Weighted Anderson clusters for a spin-½ Heisenberg strip with five sites, one pentagon and one hexagon per cell

Each cell n ∈ ℤ has spins aₙ, bₙ, cₙ, dₙ and fₙ of length ½ (ħ = 1), and

H = Σₙ [aₙ·bₙ + bₙ·fₙ + aₙ·dₙ + cₙ·fₙ + cₙ·dₙ − 0.25 (dₙ·aₙ₊₁ + fₙ·cₙ₊₁)].

Bound the ground-state energy per cell, e, by sharing each coupling among its copies in a finite cluster, equally and then optimally.

Gaps come from the printed, rounded bounds.

If the translates of K add up to H, then e is at least K's lowest level. All bounds are verified and rounded outwards. On the consecutive sites d₁, f₁, a₂, b₂, c₂, d₂, f₂ (written d₁…f₂), equal shares give

K = a₂·b₂ + b₂·f₂ + a₂·d₂ + c₂·f₂ + c₂·d₂ − (1/4) (d₁·a₂ + f₁·c₂).

The sectors of K begin at −1.9742 for total spin ½ (14 multiplets), −1.952 for 3/2 (14), −0.654 for 5/2 (6) and 1.125 for 7/2 (1). So e ≥ −1.975.

On c₁…f₂, equal shares give

K = a₂·b₂ + b₂·f₂ + a₂·d₂ + (1/2) (c₁·f₁ + c₂·f₂ + c₁·d₁ + c₂·d₂) − (1/4) (d₁·a₂ + f₁·c₂).

The sectors of K begin at −2.085 for total spin 0 (14 multiplets), −2.23001 for 1 (28), −1.502 for 2 (20), −0.582 for 3 (7) and 1.125 for 4 (1). So e ≥ −2.231.

The lowest multiplet has ⟨c₁·f₁⟩ = −0.46 and ⟨c₂·f₂⟩ = −0.08; ⟨c₁·d₁⟩ = −0.53 and ⟨c₂·d₂⟩ = −0.16. To first order, moving part of a positive coupling to a copy with a higher mean raises the level. Optimizing and rounding gives

K = a₂·b₂ + b₂·f₂ + a₂·d₂ + 0.05 c₁·f₁ + 0.95 c₂·f₂ + 0.03 c₁·d₁ + 0.97 c₂·d₂ − 0.25 d₁·a₂ − 0.25 f₁·c₂.

The sectors of K begin at −1.970 for total spin 0, −1.969 for 1, −1.913 for 2, −0.640 for 3 and 1.125 for 4. So e ≥ −1.970.

Matrix-product states of bond dimension χ give e ≤ −1.768 (χ = 2), −1.903 (χ = 4), −1.919 (χ = 8), −1.925 (χ = 16) and −1.928 (χ = 32 to 48). For 13 of the 31 clusters tried, picked by their results, the table has the lower bound with equal shares, that level's total spin, and the bound with optimized shares. A gap is the distance to −1.928 as a fraction of |e| ≈ 1.928.

cluster | spins | states | equal shares | total spin | gap | optimized | gap | time
d₁…f₂ | 7 | 128 | −1.975 | ½ | 2.4% | −1.975 | 2.4% | 0.02 s
a₁…c₂ | 8 | 256 | −2.313 | 0 | 20% | −1.975 | 2.4% | 0.06 s
b₁…d₂ | 8 | 256 | −2.593 | 0 | 34% | −2.593 | 34% | 0.02 s
c₁…f₂ | 8 | 256 | −2.231 | 1 | 16% | −1.970 | 2.2% | 0.06 s
d₁…a₃ | 8 | 256 | −1.975 | 0 | 2.4% | −1.975 | 2.4% | 0.05 s
f₁…b₃ | 8 | 256 | −2.301 | 1 | 19% | −1.974 | 2.4% | 0.04 s
c₁…a₃ | 9 | 512 | −2.236 | ½ | 16% | −1.963 | 1.8% | 0.09 s
b₁…a₃ | 10 | 1024 | −2.258 | 1 | 17% | −1.960 | 1.7% | 0.1 s
a₁…a₃ | 11 | 2048 | −1.954 | ½ | 1.3% | −1.953 | 1.3% | 0.2 s
d₁…f₃ | 12 | 4096 | −1.953 | 0 | 1.3% | −1.947 | 0.99% | 0.4 s
f₁…a₄ | 12 | 4096 | −1.952 | 0 | 1.2% | −1.948 | 1.0% | 0.3 s
c₁…f₃ | 13 | 8192 | −2.103 | ½ | 9.1% | −1.947 | 0.99% | 0.8 s
c₁…a₄ | 14 | 16384 | −2.105 | 1 | 9.2% | −1.944 | 0.83% | 3 s

So −1.944 ≤ e ≤ −1.928. The lower bound comes from the row c₁…a₄, by a separate certificate that is not printed. The cluster b₁…d₂, which cuts a₁·b₁, a₁·d₁, f₀·c₁ on the left and b₂·f₂, c₂·f₂, d₂·a₃ on the right, leaves an optimized gap of 0.665, which is 16 times the 0.042 of c₁…f₂, which cuts b₁·f₁, a₁·d₁, f₀·c₁ on the left and d₂·a₃, f₂·c₃ on the right. On a₁…a₃ optimizing gains 0.001. With the rest kept equal, reweighting aₙ·bₙ, bₙ·fₙ, aₙ·dₙ, cₙ·fₙ and cₙ·dₙ alone recovers 90% of the unrounded gain; dₙ·aₙ₊₁ alone, 0.3% (separate gains need not add up).

On c₁…a₄, the rounded shares below, listed from left to right, prove e ≥ −1.947. This cluster's −1.944 in the table above uses the shares before rounding. At the optimum, some state of the lowest level gives all copies of a term one mean. The means are uncertified.

term | copies' means at equal shares | new shares | common mean at the optimum | trial state
aₙ·bₙ | −0.16, −0.17 | 0.59, 0.41 | −0.357 | −0.390
bₙ·fₙ | −0.64, −0.69 | 0.6, 0.4 | −0.409 | −0.391
aₙ·dₙ | −0.66, −0.62 | 0.58, 0.42 | −0.373 | −0.332
cₙ·fₙ | −0.47, −0.20, −0.10 | 0, 0.6, 0.4 | −0.339 | −0.331
cₙ·dₙ | −0.52, −0.17, −0.26 | 0, 0.58, 0.42 | −0.384 | −0.417
dₙ·aₙ₊₁ | 0.07, 0.05, 0.16 | −0.06, −0.13, −0.06 | 0.156 | 0.135
fₙ·cₙ₊₁ | 0.18, 0.14 | −0.09, −0.16 | 0.168 | 0.135

Periodic rings have the uncertified energies per cell −1.9480 for 2 cells (below [−1.944, −1.928]) and −1.9292 for 3 (inside).

With coupling J on dₙ·aₙ₊₁ and fₙ·cₙ₊₁, the cluster c₁…f₂ has these rounded best shares. The upper bounds use χ ≤ 16.

J | equal-share bound | shares of cₙ·fₙ | cₙ·dₙ | e ≥ | e ≤
−0.125 | −2.198 | 0, 1 | 0, 1 | −1.921 | −1.895
−0.375 | −2.267 | 0, 1 | 0, 1 | −2.030 | −1.959
−0.5 | −2.308 | 0, 1 | 0, 1 | −2.086 | −1.995
−0.75 | −2.397 | 0.1, 0.9 | 0.1, 0.9 | −2.193 | −2.074